Exactly solvable pieces for the spin-1/2 Heisenberg model on the kagome lattice with centred triangles, J = (1, 1/4)

Spins 1/2 sit on the infinite kagome lattice with centred triangles. Its 2D cell has five sites (A1 to A3, B1, B2), and A2(0,1) is A2 shifted by (0,1) cells. Each cell's twelve bonds form two symmetry classes:
class 1, J₁ = 1: A1–A2, A1–A2(0,1), A1–A3, A1–A3(−1,1), A2–A3, A2–A3(−1,0) (making a connected net)
class 2, J₂ = 1/4: A1–B1, A1–B2(0,1), A2–B1, A2–B2, A3–B1, A3–B2(1,0) (spokes, making a connected net)
H = Σ J Sᵢ·Sⱼ counts each bond once, with ħ = 1. Bound the ground-state energy per site, e.

Decimal bounds are rounded outwards (lower ones down, upper ones up). Gaps and percentages come from the printed numbers.

Let cₖ be the mean of ⟨S·S⟩ over class k. The classes have 6/5 and 6/5 bonds per site, so e = (6/5)c₁ + (3/10)c₂. An operator inequality on a small piece, averaged over its symmetry copies, constrains c₁ and c₂ in any state. Minimizing e under such constraints gives a lower bound. A piece's sites are numbered as listed, and a sum of spins shares its letter with its quantum number.

Single bonds allow −3/4 ≤ c₁, c₂ ≤ 1/4, so e ≥ −9/8, with the optimum c = (−3/4, −3/4).

Stars.
(a) On the four-arm star {A1, A2, A3, A2(0,1), A3(−1,1)}, K = S₂+S₃+S₄+S₅ and T = S₁+K give S₁·K = (1/2)T(T+1) − (1/2)K(K+1) − 3/8, with minimum −3/2 at (K, T) = (2, 3/2) (next −1 at (1, 1/2), then 0 at (0, 1/2)). Its four bonds of class 1 give 4c₁ ≥ −3/2, which the last optimum's −3 violates.
(b) On the six-arm star {A1, A2, A3, B1, A2(0,1), B2(0,1), A3(−1,1)}, K = S₂+…+S₇ and T = S₁+K give S₁·K = (1/2)T(T+1) − (1/2)K(K+1) − 3/8, with minimum −2 at (K, T) = (3, 5/2) (next −3/2 at (2, 3/2), then −1 at (1, 1/2)). Its bonds 1–2, 1–3, 1–5, 1–7 (class 1) and 1–4, 1–6 (class 2) give 4c₁ + 2c₂ ≥ −2, which the last optimum's −9/2 violates.
By (a) and (b), e = (3/20)(4c₁) + (3/20)(4c₁ + 2c₂) ≥ −9/40 − 3/10 = −21/40, now at c = (−3/8, −1/4).

Simplices.
(c) On the triangle {A1, A2, A3}, T = S₁+S₂+S₃ gives S₁·S₂ + S₁·S₃ + S₂·S₃ = (1/2)T(T+1) − 9/8, with minimum −3/4 at T = 1/2 (next 3/4 at 3/2). Its three bonds of class 1 give 3c₁ ≥ −3/4, which the last optimum's −9/8 violates.
(d) The triangle {A1, A3, B1} has the levels of (c). Its bonds 1–2 (class 1) and 1–3, 2–3 (class 2) give c₁ + 2c₂ ≥ −3/4, which the last optimum's −7/8 violates.
By (c) and (d), e = (7/20)(3c₁) + (3/20)(c₁ + 2c₂) ≥ −21/80 − 9/80 = −3/8, now at c = (−1/4, −1/4).

Complete multipartite pieces gain nothing, as c = (−1/4, −1/4) still satisfies the one inequality kept for these pieces: 2c₁ + 2c₂ ≥ −2, from equal weights on the square {A1, A2, A3, B1} (opposite corners first).

Pieces with weighted inner bonds.
(e) On the 7-site piece {A1, A2, A3, B1, A2(0,1), B2(0,1), A3(−1,1)}, K = S₂+S₃+S₄, L = S₅+S₆+S₇, M = K+L and T = S₁+M give 3S₁·M + S₅·S₆ + S₅·S₇ + S₆·S₇ + S₂·S₃ + S₂·S₄ + S₃·S₄ = (3/2)T(T+1) − (3/2)M(M+1) + (1/2)L(L+1) + (1/2)K(K+1) − 27/8, with minimum −9/2 at (K, L, M, T) = (1/2, 1/2, 1, 1/2), (1/2, 3/2, 2, 3/2) and (3/2, 3/2, 3, 5/2) (next −3 at (1/2, 3/2, 1, 1/2) and (3/2, 3/2, 2, 3/2)), up to swapping like groups of sites. Its six class-1 and six class-2 bonds, counted with their weights, give 14c₁ + 10c₂ ≥ −9/2, which the last optimum's −6 violates.
By (c) and (e), e = (13/50)(3c₁) + (3/100)(14c₁ + 10c₂) ≥ −39/200 − 27/200 = −33/100, now at c = (−1/4, −1/10).

Trial states give upper bounds.
Point the spins in a plane, with A1 at 0°, A2 at 135°, A3 at 240°, B1 at 45°, B2 at 45° in every cell. Then c₁ = (1/12)cos 105° + (1/12)cos 120° + (1/12)cos 135° and c₂ = (1/12)cos 45° + (1/12)cos 90° + (1/12)cos 165°, so e ≤ −0.1530.
Put A3, B1 and B2 down and A1 and A2 up in every cell. Then 4 of 6 and 4 of 6 bonds are antiparallel, so c = (−1/12, −1/12) and e ≤ −1/8 = −0.125.
On each antiparallel bond, with i up and j down, now apply exp(−2iθ SˣᵢSʸⱼ), and write s = sin θ, u = cos θ. These gates commute, and a partner of spin S shortens a site's mean spin by u^(2S). Summing 2S over a site's partners gives m = 4 (A1, A2, A3) and 2 (B1, B2). With g = uᵐ⁻¹, a gated bond's ⟨S·S⟩ is multiplied by gᵢgⱼ + s(gᵢ + gⱼ), and any other's by u^(2S) for each partner that its ends don't share:
  c₁ = (1/12)u⁴ − (1/6)u⁶ − (1/3)su³
  c₂ = (1/12)u² − (1/6)u⁴ − (1/6)su − (1/6)su³
At s = 0.36, c ≈ (−0.1442, −0.1584) and e ≤ −0.2205.
Or isolate the bonds {A1, A2(0,1)}, {A2, A3} and {A1(0,1), A3(0,1)}, repeated by (1,0) and (1,−2), and leave the other four spins unpolarized. Rotation-averaged ground states make all other bonds vanish. So e ≤ (−3 × 3/4)/10 = −9/40 = −0.225.

Each row keeps the pieces above it, except in the last column. Gaps run from the exact fractions above to the −9/40 of the product of pieces, relative to its magnitude.
pieces added | inequalities kept for these pieces (the strongest for each left side) | e ≥ | gap | e ≥ from these and single bonds
single bonds | 4 | −1.1250 | 400% | −1.1250
stars | 6 | −0.5250 | 133% | −0.5250
simplices | 3 | −0.3750 | 67% | −0.3750
complete multipartite pieces | 1 | −0.3750 | 67% | −0.9750
pieces with weighted inner bonds | 35 | −0.3300 | 47% | −0.3300
The last column also rests on:
  6c₁ ≥ −3/2, from weights 1 (1–2, 1–3, 1–4, 1–5, 2–3, 4–5) on the bow tie {A1, A2, A3, A2(0,1), A3(−1,1)}
  for complete multipartite pieces, e = (9/10)c₁ + (3/20)(2c₁ + 2c₂) ≥ −27/40 − 3/10 = −39/40
  for pieces with weighted inner bonds, e = (13/100)(6c₁) + (3/100)(14c₁ + 10c₂) ≥ −39/200 − 27/200 = −33/100
Of the inequalities kept in all rows together, 38 aren't printed above, as no bound in the table needs them.

So −0.3300 ≤ e ≤ −0.2250. The product of pieces, with c = (−3/16, 0), leaves slack 3/16 in (c) and 15/8 in (e). Multiplied by 13/50 and 3/100, that is 46% and 54% of the gap of 21/200. With e ≤ −9/40, single bonds and the lettered inequalities force −0.250 ≤ c₁ ≤ −0.115; c₂ ≥ −0.289.

Varying J₂ alone also uses:
  3c₁ + 9c₂ ≥ −3, from weights 3 (1–2, 1–3, 1–4) and 1 (2–3, 2–4, 3–4) on the tetrahedron {B1, A1, A2, A3}
The bound is then a broken line:
J₂ | optimal c | e ≥
0 to 5/7 | (−1/4, −1/10) | −3/10 − (3/25)J₂
5/7 to 2 | (−7/64, −19/64) | −21/160 − (57/160)J₂